A rotating quantum dot: 5 spin-polarized electrons with angular momentum 10 at coupling 1/2

In the 2D continuum and in oscillator units, 5 spin-polarized electrons have H = Σ (pᵢ² + rᵢ²)/2 + Σ 1/(2rᵢⱼ), with ten pairs. Bound the lowest energy E with total angular momentum 10.

Final and intermediate bounds are rounded outwards (lower ones down, upper ones up), with their coefficients rounded in the safe direction. Gaps come from the printed bounds.

1. No repulsion. Angular momentum 10 takes at least 10 quanta, so E ≥ 10 + 5 = 15.

2. A tangent. 1/r is convex in r², so 1/r ≥ 3/(2d) − r²/(2d³) for any d > 0, which leaves a solvable oscillator. The sum of rᵢⱼ² is the particle number times the sum of squared distances from the centre of mass, so only the relative modes soften, to a frequency Ω. Here Ω² = 1 − 2.5/d³ and the constant is 7.5/d. The 10 quanta cost 1 each in the centre of mass and Ω < 1 otherwise, so with zero-point motion the oscillators give at least 1 + 14Ω. At and near the optimized d:
d = 2.5: Ω = √(1 − 2.5/2.5³) ≥ 0.9165 and E ≥ 1 + 14·0.9165 + 7.5/2.5 = 16.831
d = 2.73: Ω = √(1 − 2.5/2.73³) ≥ 0.9365 and E ≥ 1 + 14·0.9365 + 7.5/2.73 ≥ 16.8582
d = 3.4: Ω = √(1 − 2.5/3.4³) ≥ 0.9676 and E ≥ 1 + 14·0.9676 + 7.5/3.4 ≥ 16.7522

3. The hyperradius. With ρ² = Σ rᵢⱼ²/5, convexity bounds the repulsion by g/ρ, where g = (1/2)·10^(3/2)/√5 ≥ 7.0710. States with exactly 10 quanta have densities ρʲexp(−ρ²) with j ≤ 27, so ⟨ρ⟩ ≤ Γ(29/2)/Γ(14) ≤ 3.7085, and the others lie at least 2 higher. By Bazley's projection, E ≥ 15 + min(7.0710/3.7085, 2) ≥ 16.9067.

4. A determinant. Fill the unit oscillator's orbitals, labelled by right and left circular quanta: (0,0) (1,0) (2,0) (3,0) (4,0) for all spins parallel. The pair distribution follows from the form factors ⟨a|e^(ik·r)|b⟩, quoted without e^(−x/2), where x = k²/2. Each mode contributes the Laguerre polynomial Lₙ(y) on the diagonal, and the squared modulus (m!/n!)y^(n−m)[Lₘ^(n−m)(y)]² between m < n quanta, with y = x/2. The squared form factors between different orbitals are x/2 for (0,0)(1,0); x²/8 for (0,0)(2,0); x³/48 for (0,0)(3,0); x⁴/384 for (0,0)(4,0); x − x²/2 + x³/16 for (1,0)(2,0); 3x²/8 − x³/8 + x⁴/96 for (1,0)(3,0); x³/12 − x⁴/48 + x⁵/768 for (1,0)(4,0); 3x/2 − 3x²/2 + x³/2 − x⁴/16 + x⁵/384 for (2,0)(3,0); 3x²/4 − x³/2 + 11x⁴/96 − x⁵/96 + x⁶/3072 for (2,0)(4,0); 2x − 3x² + 13x³/8 − 19x⁴/48 + 3x⁵/64 − x⁶/384 + x⁷/18432 for (3,0)(4,0).
The diagonal form factors sum to 5 − 5x + 5x²/4 − 5x³/48 + x⁴/384, whose square is 25 − 50x + 75x²/2 − 325x³/24 + 505x⁴/192 − 55x⁵/192 + 5x⁶/288 − 5x⁷/9216 + x⁸/147456.
Exchange removes the sum of all squared moduli, 5 + 5x²/2 − 5x³/4 + 5x⁴/12 − 9x⁵/128 + 31x⁶/4608 − x⁷/3072 + x⁸/147456.
Halving the rest, Σ⟨e^(ik·rᵢⱼ)⟩ = (10 − 25x + 35x²/2 − 295x³/48 + 425x⁴/384 − 83x⁵/768 + 49x⁶/9216 − x⁷/9216)e^(−x). By Fourier transformation, xʲe^(−x) adds to ⟨rˢ⟩ the Gaussian's value times (−s/2)(1 − s/2)…(j − 1 − s/2).
In Σ⟨1/rᵢⱼ⟩ the powers of x count as 1, 1/2, 3/4, 15/8, … times √(π/2), which gives (10 − 25/2 + 105/8 − 1475/128 + 14875/2048 − 26145/8192 + 56595/65536 − 15015/131072)·√(π/2) ≤ 4.9158.
No particle can lose a quantum, so the centre of mass is in its ground state, and the relative motion has the oscillator energy 10 + 4 = 14, half of it kinetic.

5. The upper bound. Stretching only the relative coordinates by t gives ⟨H⟩ ≤ 1 + 7/t² + 7t² + 2.4579/t. At t = 1.043, E ≤ 17.4063.

Result: 16.9067 ≤ E ≤ 17.4063. Relative to the trial energy's rise above step 1, 2.4063, the gaps are 22.8% (tangent) and 20.8% (hyperradius).

The single tangent and the same determinant at other couplings, with gaps relative to the upper bound's rise above 15:
Coupling 0.1: 15.37669 ≤ 1 + 14·√(1 − 0.5/2.66³) + 1.5/2.66 ≤ E ≤ 1 + 7(1.01² + 1/1.01²) + 0.49158/1.01 ≤ 15.48949, a gap of 23.0%
Coupling 0.3: 16.1226 ≤ 1 + 14·√(1 − 1.5/2.7³) + 4.5/2.7 ≤ E ≤ 1 + 7(1.026² + 1/1.026²) + 1.47474/1.026 ≤ 16.4559, a gap of 22.9%
Coupling 0.75: 17.7661 ≤ 1 + 14·√(1 − 3.75/2.8³) + 11.25/2.8 ≤ E ≤ 1 + 7(1.06² + 1/1.06²) + 3.68685/1.06 ≤ 18.5734, a gap of 22.6%
Coupling 1.25: 19.540 ≤ 1 + 14·√(1 − 6.25/2.86³) + 18.75/2.86 ≤ E ≤ 1 + 7(1.1² + 1/1.1²) + 6.14475/1.1 ≤ 20.842, a gap of 22.3%
Coupling 2.5: 23.766 ≤ 1 + 14·√(1 − 12.5/3.06³) + 37.5/3.06 ≤ E ≤ 1 + 7(1.2² + 1/1.2²) + 12.2895/1.2 ≤ 26.183, a gap of 21.6%